Band bottom of a tetragonal array of quantum dots with space group P4₂/m

A particle in the infinite continuum has H = −∇²/(4π²) + V. The cell is spanned by perpendicular vectors of lengths 1, 1 and 0.8. With centres in fractional coordinates, V = −1 in cubes of side 0.36 (parallel to the axes) centred at (0.3, 0.35, 1/2), (0.35, 0.7, 0), (0.65, 0.3, 0) and (0.7, 0.65, 1/2); and V = 0 elsewhere. Bound its least energy E₀.

Bounds are rounded outwards (lower ones down, upper ones up), and each term in a sum's upper bound is rounded up. Percentage widths come from the printed numbers.

The cubes fill f = 4×0.36³/0.8 ≈ 0.23328 of the cell. So ⟨V⟩ ≈ −0.23328, its variance is σ² ≈ 0.17886, and −1 ≤ E₀ ≤ −0.2332. Wave vectors are listed in the reciprocal basis, so exp(2πi G·r) is periodic for integers G = (h, j, l), and |G|² = h² + j² + 1.5625l². The ground state is periodic, and every wave but the constant has kinetic energy t = |G|² ≥ 1. Temple's bound is ⟨V⟩ − σ²/(1 − 1 − ⟨V⟩) ≥ −1.000, no better than min V. Capping all those t at 1 lowers H to 1 + V minus the projector on the constant. So E is a lower bound if 1 + V − E is positive, with harmonic mean at least 1. At E = −0.483 that mean is 1/(0.23328/0.483 + 0.76672/1.483) ≈ 1.00001.

The Fourier coefficients are V(G) = V f F S, where F is the product of sin x/x at x = π × side × each Cartesian component of G, and S is the mean of exp(−2πi G·r) over the centres. Let w sum |V(G)|² over a set of equivalent G, so that by Parseval the w total σ². Among the first shells, it vanishes for (0, 0, 1). Off the constant, H ≥ t − 1, so by the Schur complement any E below 0 with Σ w/(t − 1 − E) ≤ ⟨V⟩ − E is a lower bound. Try E = −0.3537, with F and w calculated from unrounded values:

G | count | t | F | S | w | w/(t − 0.6463) ≤
(1, 0, 0) | 4 | 1 | 0.800 | −0.448 | 0.028014 | 0.07921
(1, 1, 0) | 4 | 2 | 0.640 | 0.182 | 0.002942 | 0.00218
(1, 0, 1) | 8 | 2.5625 | 0.559 | −0.139 | 0.002642 | 0.00138
(1, 1, 1) | 8 | 3.5625 | 0.447 | 0.769 | 0.051540 | 0.01768
(2, 0, 0) | 4 | 4 | 0.341 | −0.559 | 0.007893 | 0.00236
(2, 1, 0) | 4 | 5 | 0.273 | 0.071 | 8.15×10⁻⁵ | 0.00002
(1, 2, 0) | 4 | 5 | 0.273 | 0.5 | 0.004042 | 0.00093

The remaining 0.0817, or 46% of σ², has t ≥ 5.5625 and adds at most 0.01662. The total, 0.12038, is under ⟨V⟩ − E ≥ 0.12041, so E₀ ≥ −0.3537, which beats −0.483.

Now keep all waves below t = Λ, and write [g] for a function's matrix in them. Schur's bound subtracts ([V²] − [V]²)/(Λ − 1 − E) from [V]. Capping the kinetic energy at Λ replaces [V] by [1/(Λ + V − E)]⁻¹ − Λ + E, since a positive g is at least [1/g]⁻¹. Either way, E is a lower bound if t plus that matrix has no eigenvalue below E.

waves | Λ | Ritz (upper) | Schur | capped | width/(⟨V⟩ − E₀) | time
1 | 1 | −0.23 | −0.56 | −0.49 | 446% | 5 ms
19 | 3.56 | −0.264 | −0.326 | −0.319 | 94% | 7 ms
47 | 6.25 | −0.284 | −0.305 | −0.303 | 33% | 11 ms
153 | 13 | −0.2898 | −0.2960 | −0.2958 | 10% | 50 ms
395 | 24.25 | −0.2911 | −0.2934 | −0.2934 | 3.9% | 0.3 s
1011 | 45 | −0.29159 | −0.29249 | −0.29248 | 1.5% | 3.2 s

So −0.29248 ≤ E₀ ≤ −0.29159. The table's percentages take ⟨V⟩ − E₀ as 0.05831. From 153 waves on, the width falls about as Λ^−1.5. The Ritz state has kinetic energy 0.063, and 35% of its weight in the cubes, which fill 23%.

Second-order perturbation theory has Σw/t ≈ 0.028014 + 0.001471 + 0.001031 + 0.014467 + 0.001973 + 0.000016 + 0.000808, plus at most 0.01469. Its energy, in [−0.2958, −0.2810], isn't placed on either side of E₀ by these bounds.

At other strengths:

V scaled by | ⟨V⟩ | capped, one wave | E₀ from 395 waves
−1 | 0.2333 | 0.1243 | [0.1867, 0.1880]
0.25 | −0.0583 | −0.0711 | [−0.06180, −0.06168]
1 | −0.2333 | −0.4830 | [−0.2934, −0.2911]
4 | −0.9331 | −3.2842 | [−1.913, −1.870]